⁴⁴Ti in the d3/2–f7/2 shell model with a Gaussian force, spin 2

⁴⁴Ti is modelled as six protons and six neutrons outside an inert ³²S core, in the finite basis of the orbits 0d3/2 and 0f7/2 at ε = 0 and 2.9 MeV. They interact only through the force v exp(−r₁₂²/(0.6 b)²), for oscillator orbitals of length b, with v = −72, −48, 24 and 120 MeV in triplet-even, singlet-even, triplet-odd and singlet-odd states. Bound E, the lowest of the 5,241 levels with spin I = 2 and either parity.

Bounds are rounded outwards (lower ones down, upper ones up). Gaps come from the printed numbers.

Diagonal elements of the interaction V, in MeV:
d3/2–d3/2, J = 0…3: −0.91, −0.54, −0.16, −1.28
d3/2–f7/2, J = 2…5: −2.10, −0.85, −0.37, −1.24 (T = 0) and 0.29, −0.04, 0.08, −0.69 (T = 1)
f7/2–f7/2, J = 0…7: −1.25, −0.13, −0.25, −0.30, −0.12, −0.52, −0.06, −1.36
Between J = 0 pairs in d3/2, f7/2, V ≈ [−0.91, −1.27; −1.27, −1.25].

Average over all determinants of protons (d3/2)⁴ (f7/2)², neutrons (d3/2)⁴ (f7/2)². Pair counts times means of the unrounded V, isospin 0 then 1, are 10·(−1.0562) + 18·(−0.2883) for d3/2–d3/2, 8·(−1.0464) + 24·(−0.1772) for d3/2–f7/2 and 2.25·(−0.7951) + 3.75·(−0.1541) for f7/2–f7/2. With Σε = 11.6, this centroid, taken without regard to spin, is −19.14.

H is the sum over 66 pairs of V + (ε₁ + ε₂)/11, whose lowest eigenvalues, with their (J, T), are at least −2.084 (0⁺, 1), −1.840 (2⁻, 0), −1.668 (1⁺, 0), −1.428 (3⁺, 0) and −0.982 (5⁻, 0). So E ≥ 66·(−2.084) ≥ −137.55. By Yang's bound one pair state holds at most 12·14/(2·24) = 7/2 pairs, so filling the multiplets gives E ≥ (21/2)·(−2.084) + (35/2)·(−1.840) + (21/2)·(−1.668) + (49/2)·(−1.428) + 3·(−0.982) ≥ −109.53.

Minimizing ⟨H⟩ over two-body density matrices that obey necessary conditions gives a lower bound. Coupled to good angular momentum, the matrix has 24 entries, with ⟨I²⟩ = 6 (which fixes the spin only on average). D, Q and G require ⟨O†O⟩ ≥ 0 for O = aa, a†a† and a†a, and T1 and T2 require ⟨O†O + OO†⟩ ≥ 0 for a†a†a† and a†a†a, in blocks labelled by the rank, parity and isospin of O. Where a row's optimum clearly violates a block not yet imposed, one is named.
conditions | blocks, largest size | E ≥ | gap | violated eigenvalue | time
D | 16, 2 | −107.36 | 2209% | G(1⁺, 0): −6.4 | 10 ms
DQ | 32, 2 | −105.88 | 2171% | G(1⁺, 0): −5.0 | 20 ms
DG | 40, 2 | −26.62 | 96% | Q(0⁺, 1): −0.087 | 20 ms
DQG | 56, 2 | −26.17 | 84% | T2(5/2⁻, 1/2): −0.094 | 30 ms
+T1 | 89, 7 | −25.98 | 79% | T2(7/2⁻, 1/2): −0.083 | 60 ms
+T2 | 128, 20 | −24.68 | 45% | – | 0.2 s
From above, diagonalization in the better parity sector (30,605 states, 4 s) gives −22.96. So −24.68 ≤ E ≤ −22.96 MeV, with the lower bound from the +T2 row, whose own certificate isn't printed. Gaps to that upper bound are shares of 3.82 MeV, the trial state's gain below the centroid.

In the trial state, the DQG certificate's squares make up its gap of 3.21 MeV (G 95%, Q 3%, D 2%). Of its 24 G blocks, these matter most. Listed, from unrounded values, are the lowest eigenvalue at the DQ optimum, the MeV lost if the block is dropped, its squares' value in the trial state, and the main transitions in its leading square.
block | eigenvalue | loss | value | transitions
(0⁺, 1) | −1.88 | 16 | 0.01 | 55% f7/2→f7/2, 45% d3/2→d3/2
(2⁻, 1) | −0.70 | 2.8 | 0.67 | 89% f7/2→d3/2, 11% d3/2→f7/2
(1⁺, 1) | −2.74 | 1.9 | 0.56 | 50% f7/2→f7/2, 50% d3/2→d3/2
(3⁺, 0) | −5.00 | 0.88 | 0.38 | 73% f7/2→f7/2, 27% d3/2→d3/2
(5⁺, 0) | −1.79 | 0.50 | 0.57 | 100% f7/2→f7/2
(5⁻, 0) | −3.09 | 0.41 | 0.20 | 86% f7/2→d3/2, 14% d3/2→f7/2
(4⁻, 0) | −3.09 | 0.38 | 0.10 | 100% f7/2→d3/2
(1⁺, 0) | −5.00 | 0.25 | 0.06 | 99% d3/2→d3/2

The orbits' occupations (uncertified), and the number of pairs in the fullest J = 0 isotriplet:
optimum | d3/2 | f7/2 | pairs
DQ | 4.00 | 8.00 | 40.71
DQG | 7.27 | 4.73 | 3.47
+T1 | 7.25 | 4.75 | 3.51
+T2 | 7.41 | 4.59 | 3.30
diagonalization | 7.63 | 4.37 | 2.97

With ⟨H⟩ ≤ −22.96 added, the last rung proves that the lowest state has, on average, 6.23 to 7.99 nucleons in d3/2 and 4.01 to 5.77 in f7/2.